Bounds on the spin states of a linear bridge between formally e_g² and e_g³ ions

The cluster has five orbitals and seven electrons, with model parameters in eV:
- ions A and B: orbitals z² and x²−y² at ε = −15.5, with x²−y² raised by 1; U = 8, J = 1
- ligand L: orbital z at ε = −4; U = 4
Each atom has Σ εᵢnᵢ + U Σ nᵢ↑nᵢ↓, plus Kanamori's (U − 5J/2)nᵢnⱼ − 2J Sᵢ·Sⱼ + J(c†ᵢ↑c†ᵢ↓cⱼ↓cⱼ↑ + h.c.) for each pair of its orbitals. The hopping −t Σσ (c†ᵢσ cⱼσ + h.c.) has t = 1 for A(z²)–L(z) and B(z²)–L(z).

E(S) is this finite model's lowest energy with total spin S, measured from −57 eV, the rounded minimum without hopping. Which spin is lowest, and how much of the Hilbert space does a proof need?

Bounds are rounded outwards (lower ones down, upper ones up, after a tiny safety margin that can shift even round values). Unless stated otherwise, differences and percentages come from the printed numbers, and those marked ≤ are rounded up.

Write n(s) for an atom with n electrons and spin s. The atomic multiplets used below are
- A and B: 2(1) at −25; 2(0) at −23; 3(1/2) at −26.5
- L: 1(1/2) at −4; 2(0) at −4

Sort the states of spin S into classes by the multiplet on each atom, merging classes that differ by a symmetry of the bond pattern. If a state's parts have lengths xₖ, then ⟨H⟩ ≥ Σ fₖxₖ² − 2Σ τₖₗxₖxₗ, where fₖ is class k's atomic energy and τₖₗ, for l < k, is the norm of the hopping between two classes. So this comparison matrix's lowest eigenvalue bounds E(S) from below. H also conserves the parity of the electron count in each of {A(z²), L(z), B(z²)}, A(x²−y²) and B(x²−y²), so each parity sector can have its own matrix, and E(S) is at least the least of their bounds. Numerically a lowest state lies in (odd, odd, odd) for S = 1/2 and 3/2. There the matrix has three classes for S = 1/2 and two classes for S = 3/2.

class | A L B | f | τ to earlier rows, S = 1/2 | τ to earlier rows, S = 3/2 | x² at the bound, S = 3/2 | true weight
1 | 3(1/2) 1(1/2) 3(1/2) | 0 | – | – | 0.734 | 0.734
2 | 3(1/2) 2(0) 2(1) | 1.5 | 1.22 to 1 | 1.41 to 1 | 0.266 | 0.266
3 | 3(1/2) 2(0) 2(0) | 3.5 | 1.22 to 1 | no such state | – | –

With their entries unrounded, the matrices' lowest eigenvalues are at least −0.9495 and −0.8508. Next, keep all states below a cut in f. Alone they give an upper bound. Keeping their coupling to the rest, whose own block is replaced by floors from its comparison matrix, gives a lower bound. For S = 3/2 the cuts keep 1, 8 and 8 of 10 states. The last row is a verified diagonalization, and the others took 0.1 s in all.

method | E(1/2) | E(3/2)
classes by charge alone | ≥ −1.430 | ≥ −0.891
classes by multiplet | ≥ −0.950 | ≥ −0.851
classes by multiplet and parity | ≥ −0.950 | ≥ −0.851
cut at 1 eV | [−0.776, 0.001] | [−0.851, 0.001]
cut at 3 eV | [−0.776, −0.686] | [−0.851, −0.850]
cut at 6 eV | [−0.776, −0.775] | [−0.851, −0.850]
all states | [−0.7760, −0.7759] | [−0.8508, −0.8507]

For S = 3/2 the multiplet bound in the sector shown is tight to 10⁻⁶ eV before rounding. The ground state is a quartet, and the doublet is 74.7 to 74.9 meV higher. Given its upper bound, the rows down to the cut at 1 eV already exclude the other spin shown. Comparing the bounds by multiplet and parity with each other would wrongly favour S = 1/2.

With every hopping scaled, the bound by multiplet and parity and a numerical eigenvector give these brackets.

factor | E(1/2) | E(3/2) | width/|E(3/2)|
0.25 | [−0.086, −0.068] | [−0.07916, −0.07915] | ≤0.02%
0.5 | [−0.307, −0.247] | [−0.28078, −0.28077] | ≤0.01%
1.5 | [−1.703, −1.395] | [−1.50001, −1.49999] | ≤0.01%
2 | [−2.520, −2.055] | [−2.17618, −2.17617] | ≤0.01%